Local energies for the spin-1/2 XXZ model on a Möbius ladder of four rungs

The bonds ⟨ij⟩ are 1–2, 1–5, 1–8, 2–3, 2–6, 3–4, 3–7, 4–5, 4–8, 5–6, 6–7, 7–8. H = Σ J [Δ SᵢᶻSⱼᶻ − SᵢˣSⱼˣ − SᵢʸSⱼʸ], in the sector whose total Sᶻ is N below its maximum. Enclose the lowest eigenvalue E₀ for
  (a) N = 4; J = 4 on 1–5, 2–6, 3–7, 4–8 and 8 elsewhere; Δ = 3
  (b) N = 4; J = 4; Δ = 3
  (c) N = 4; J = 4 on 1–5, 2–6, 3–7, 4–8 and 8 elsewhere; Δ = −1/2

Bounds are rounded outwards (lower ones down, upper ones up). Percentages come from the rounded numbers as printed.

(a) No off-diagonal element is positive, so by Perron–Frobenius some ground state is nonnegative and has every symmetry. Up to the site permutations (1 2 3 4 5 6 7 8) and (1 3)(4 8)(5 7), and flipping all spins, the amplitudes (with their weights) are ψ₁ on ↓↓↓↓↑↑↑↑ (8), ψ₂ on ↓↓↓↑↓↑↑↑ (16), ψ₃ on ↓↓↓↑↑↓↑↑ (16), ψ₄ on ↓↓↑↓↑↓↑↑ (16), ψ₅ on ↓↓↑↓↑↑↓↑ (8), ψ₆ on ↓↓↑↑↓↓↑↑ (4), ψ₇ on ↓↑↓↑↓↑↓↑ (2). The weight w counts the configurations that share an amplitude. H is symmetric for the squared norm Σ wψ², and ⟨H⟩ = Σ wψ(Hψ)/Σ wψ². On the amplitudes, H acts as
  (Hψ)₁ = 8ψ₁ − 8ψ₂ − 4ψ₅
  (Hψ)₂ = −4ψ₁ − 8ψ₃ − 4ψ₄ − 4ψ₅
  (Hψ)₃ = −8ψ₂ − 4ψ₃ − 8ψ₄
  (Hψ)₄ = −4ψ₂ − 8ψ₃ − 24ψ₄ − 8ψ₅ − 4ψ₆ − 4ψ₇
  (Hψ)₅ = −4ψ₁ − 8ψ₂ − 16ψ₄ − 40ψ₅
  (Hψ)₆ = −16ψ₄ + 12ψ₆
  (Hψ)₇ = −32ψ₄ − 36ψ₇
The row sums are −4, −20, −20, −52, −68, −4, −68, so E₀ ≥ −68 (Gershgorin).

For any positive ψ, the lowest level is a weighted average of the entry-by-entry ratios Hψ/ψ, as the overlap of ψ with that nonnegative ground state shows. So the least ratio is a lower bound (Barta), while ⟨H⟩ is an upper bound. ψ = (1, 1, 1, 3, 5, 1, 6) gives Hψ = (−20, −44, −36, −152, −260, −36, −312), with ratios of about −20, −44, −36, −50.67, −52, −36, −52. The least gives E₀ ≥ −52, and ⟨H⟩ = (−160 − 704 − 576 − 7296 − 10400 − 144 − 3744)/(8 + 16 + 16 + 144 + 200 + 4 + 72) = −5756/115 ≤ −50.0521.

ψ = (2, 2, 2, 7, 12, 2, 15) gives Hψ = (−48, −100, −80, −356, −616, −88, −764), with ratios of about −24, −50, −40, −50.86, −51.33, −44, −50.93. The least gives E₀ ≥ −154/3 ≥ −51.3334, and ⟨H⟩ = (−768 − 3200 − 2560 − 39872 − 59136 − 704 − 22920)/(32 + 64 + 64 + 784 + 1152 + 16 + 450) ≤ −50.4137.

ψ = (7, 11, 9, 41, 72, 11, 90) gives Hψ = (−320, −552, −452, −2080, −3652, −524, −4552), with ratios of about −45.71, −50.18, −50.22, −50.73, −50.72, −47.64, −50.58. The least gives E₀ ≥ −2080/41 ≥ −50.7318, and ⟨H⟩ = (−17920 − 97152 − 65088 − 1364480 − 2103552 − 23056 − 819360)/(392 + 1936 + 1296 + 26896 + 41472 + 484 + 16200) ≤ −50.6406.

Hence −50.7318 ≤ E₀ ≤ −50.6406, a gap of 0.62% of the trial energy's depth below the best unsymmetrized configuration (at −36). Numerically (uncertified) E₀ ≈ −50.6436, so the lower bound has 97% of the slack.

(b) Now
  (Hψ)₁ = −4ψ₁ − 4ψ₂ − 4ψ₅
  (Hψ)₂ = −2ψ₁ − 4ψ₃ − 4ψ₄ − 2ψ₅
  (Hψ)₃ = −4ψ₂ − 4ψ₃ − 4ψ₄
  (Hψ)₄ = −4ψ₂ − 4ψ₃ − 12ψ₄ − 4ψ₅ − 2ψ₆ − 2ψ₇
  (Hψ)₅ = −4ψ₁ − 4ψ₂ − 8ψ₄ − 28ψ₅
  (Hψ)₆ = −8ψ₄ + 12ψ₆
  (Hψ)₇ = −16ψ₄ − 12ψ₇
The row sums are −12, −12, −12, −28, −44, 4, −28, so E₀ ≥ −44.

ψ = (1, 1, 1, 2, 6, 1, 2) gives Hψ = (−32, −26, −16, −62, −192, −4, −56), with ratios −32, −26, −16, −31, −32, −4, −28. The least gives E₀ ≥ −32, and ⟨H⟩ = (−256 − 416 − 256 − 1984 − 9216 − 16 − 224)/(8 + 16 + 16 + 64 + 288 + 4 + 8) = −3092/101 ≤ −30.6138.

ψ = (13, 9, 5, 21, 76, 4, 18) gives Hψ = (−392, −282, −140, −656, −2384, −120, −552), with ratios of about −30.15, −31.33, −28, −31.24, −31.37, −30, −30.67. The least gives E₀ ≥ −596/19 ≥ −31.3685, and ⟨H⟩ = (−40768 − 40608 − 11200 − 220416 − 1449472 − 1920 − 19872)/(1352 + 1296 + 400 + 7056 + 46208 + 64 + 648) = −9293/297 ≤ −31.2895.

Hence −31.3685 ≤ E₀ ≤ −31.2895, a gap of 1.1% of the trial energy's depth below the best unsymmetrized configuration (at −24). Numerically E₀ ≈ −31.2944, so the lower bound has 94% of the slack.

(c) Now
  (Hψ)₁ = −6ψ₁ − 8ψ₂ − 4ψ₅
  (Hψ)₂ = −4ψ₁ − 8ψ₃ − 4ψ₄ − 4ψ₅
  (Hψ)₃ = −8ψ₂ − 4ψ₃ − 8ψ₄
  (Hψ)₄ = −4ψ₂ − 8ψ₃ + 4ψ₄ − 8ψ₅ − 4ψ₆ − 4ψ₇
  (Hψ)₅ = −4ψ₁ − 8ψ₂ − 16ψ₄ + 2ψ₅
  (Hψ)₆ = −16ψ₄ − 2ψ₆
  (Hψ)₇ = −32ψ₄ + 6ψ₇
The row sums are −18, −20, −20, −24, −26, −18, −26, so E₀ ≥ −26.

ψ = (3, 3, 3, 4, 4, 4, 5) gives Hψ = (−58, −68, −68, −88, −92, −72, −98), with ratios of about −19.33, −22.67, −22.67, −22, −23, −18, −19.6. The least gives E₀ ≥ −23, and ⟨H⟩ = (−1392 − 3264 − 3264 − 5632 − 2944 − 1152 − 980)/(72 + 144 + 144 + 256 + 128 + 64 + 50) = −9314/429 ≤ −21.7109.

ψ = (10, 12, 12, 15, 16, 12, 18) gives Hψ = (−220, −260, −264, −332, −344, −264, −372), with ratios of about −22, −21.67, −22, −22.13, −21.5, −22, −20.67. The least gives E₀ ≥ −332/15 ≥ −22.1334, and ⟨H⟩ = (−17600 − 49920 − 50688 − 79680 − 44032 − 12672 − 13392)/(800 + 2304 + 2304 + 3600 + 2048 + 576 + 648) ≤ −21.8228.

ψ = (48, 57, 58, 72, 76, 58, 83) gives Hψ = (−1048, −1248, −1264, −1576, −1648, −1268, −1806), with ratios of about −21.83, −21.89, −21.79, −21.89, −21.68, −21.86, −21.76. The least gives E₀ ≥ −416/19 ≥ −21.8948, and ⟨H⟩ = (−402432 − 1138176 − 1172992 − 1815552 − 1001984 − 294176 − 299796)/(18432 + 51984 + 53824 + 82944 + 46208 + 13456 + 13778) ≤ −21.8265.

Hence −21.8948 ≤ E₀ ≤ −21.8265, a gap of 0.34% of the trial energy's depth below the best unsymmetrized configuration (at −2). Numerically E₀ ≈ −21.8268, so the lower bound has over 99% of the slack.